Model of an ion on sidebands of two modes with a Kerr term: fifth level of a sector

A doublet (σz = ±1, σ₊ = σ₋† = |↑⟩⟨↓|) couples to untruncated oscillators a and b. In units of a's quantum,
H = a†a + 2b†b + 2.5σz + 0.25a†²a² + 0.2(a²σ₊ + a†²σ₋) + 1.5(b†σ₊ + bσ₋).
Enclose the fifth-lowest eigenvalue E among the states that H connects to |1,0,↓⟩ (one quantum in a, none in b).

Bounds are rounded outwards (lower ones down, upper ones up). Gaps come from the printed numbers.

a²σ₊ annihilates |1,0,↓⟩, and b†σ₊ and a†²σ₋ alternately generate |1,0,↓⟩, |1,1,↑⟩, |3,1,↓⟩, |3,2,↑⟩, |5,2,↓⟩, …. In this chain d(n) = ⟨n|H|n⟩ and β(n) = ⟨n−1|H|n⟩², counting sites from 0.
|2j+1,j,↓⟩: d(2j) = (2j+1) + 2j − 2.5 + 0.25(2j+1)(2j) = j² + 4.5j − 1.5, β(2j) = 0.04(2j+1)(2j).
|2j+1,j+1,↑⟩: d(2j+1) = (2j+1) + 2(j+1) + 2.5 + 0.25(2j+1)(2j) = j² + 4.5j + 5.5, β(2j+1) = 2.25(j+1).
Thus d = −1.5, 5.5, 4, 11, 11.5, 18.5, 21, 28, … and β = 0, 2.25, 0.24, 4.5, 0.8, 6.75, 1.68, 9, ….

For any weight q > 0, a link can lower the energy by at most qψ(n)² + (β/q)ψ(n−1)², by a completed square. So H ≥ diag R, with R(n) = d(n) − q(n) − β(n+1)/q(n+1) and q(0) = 0. For the tail, q(2j) = 2j+1 and q(2j+1) = 2(j+1) give, for n ≥ 1,
R(2j) = j² + 4.5j − 1.5 − (2j+1) − 1.125 = j² + 2.5j − 3.625,
R(2j+1) = j² + 4.5j + 5.5 − 2(j+1) − 0.04(2j+2) = j² + 2.42j + 3.42.
Beyond site 7, R(n) ≥ R(8) = 22.375 ≥ x = 12.051, so there the pivots of H − x, eliminated inwards by p(n) = d(n) − x − β(n+1)/p(n+1), are at least q(n). From q(8) = 9, rounding down:
p(7): 15.949 − 2.88/9 → 15.629
p(6): 8.949 − 9/15.629 → 8.373
p(5): 6.449 − 1.68/8.373 → 6.248
p(4): −0.551 − 6.75/6.248 → −1.632
p(3): −1.051 + 0.8/1.632 → −0.561
p(2): −8.051 + 4.5/0.561 → −0.03
p(1): −6.551 + 0.24/0.03 → 1.449
p(0): −13.551 − 2.25/1.449 → −15.104
With four negative pivots, Sylvester's law of inertia allows at most four levels below x, so E ≥ 12.051.

Cutting the chain after site 7 can only raise each level (Ritz). At x = 12.053, rounding up:
p(7): 15.947 → 15.947
p(6): 8.947 − 9/15.947 → 8.383
p(5): 6.447 − 1.68/8.383 → 6.247
p(4): −0.553 − 6.75/6.247 → −1.633
p(3): −1.053 + 0.8/1.633 → −0.563
p(2): −8.053 + 4.5/0.563 → −0.06
p(1): −6.553 + 0.24/0.06 → −2.553
p(0): −13.553 + 2.25/2.553 → −12.671
Five are negative, so E < 12.053.

Likewise, with more digits and enough sites to converge, for levels 1 to 6:
level | uncoupled | lower | upper
1 | −1.5 | −1.8097 | −1.8096
2 | 4 | 3.3158 | 3.3159
3 | 5.5 | 5.8902 | 5.8903
4 | 11 | 10.1649 | 10.1650
5 | 11.5 | 12.0516 | 12.0517
6 | 18.5 | 18.4382 | 18.4383
Levels 4 and 5 stay at least 1.88 apart.

Levels 4 to 6 have the mean spacing D ≈ 4.14. Each row is a separate certificate, whose pivots keep more digits than the worked ones.
last site kept | lower (pivots) | upper (chain cut there) | gap/D | time
4 | 12.04 | 12.42 | 0.092 | 3 ms
5 | 12.0502 | 12.0589 | 0.0021 | 3 ms
6 | 12.05116 | 12.05216 | 2.4e-4 | 4 ms
7 | 12.051681 | 12.051692 | 2.7e-6 | 4 ms
8 | 12.05168644 | 12.05168671 | 6.5e-8 | 3 ms
9 | 12.0516866086 | 12.0516866101 | 3.6e-10 | 3 ms

The uncertified eigenvector's largest weights are 70.2% on |3,2,↑⟩, 21.1% on |5,2,↓⟩ and 4.9% on |3,1,↓⟩, with ⟨a†a⟩ ≈ 3.50, ⟨b†b⟩ ≈ 1.99 and ⟨σz⟩ ≈ 0.478.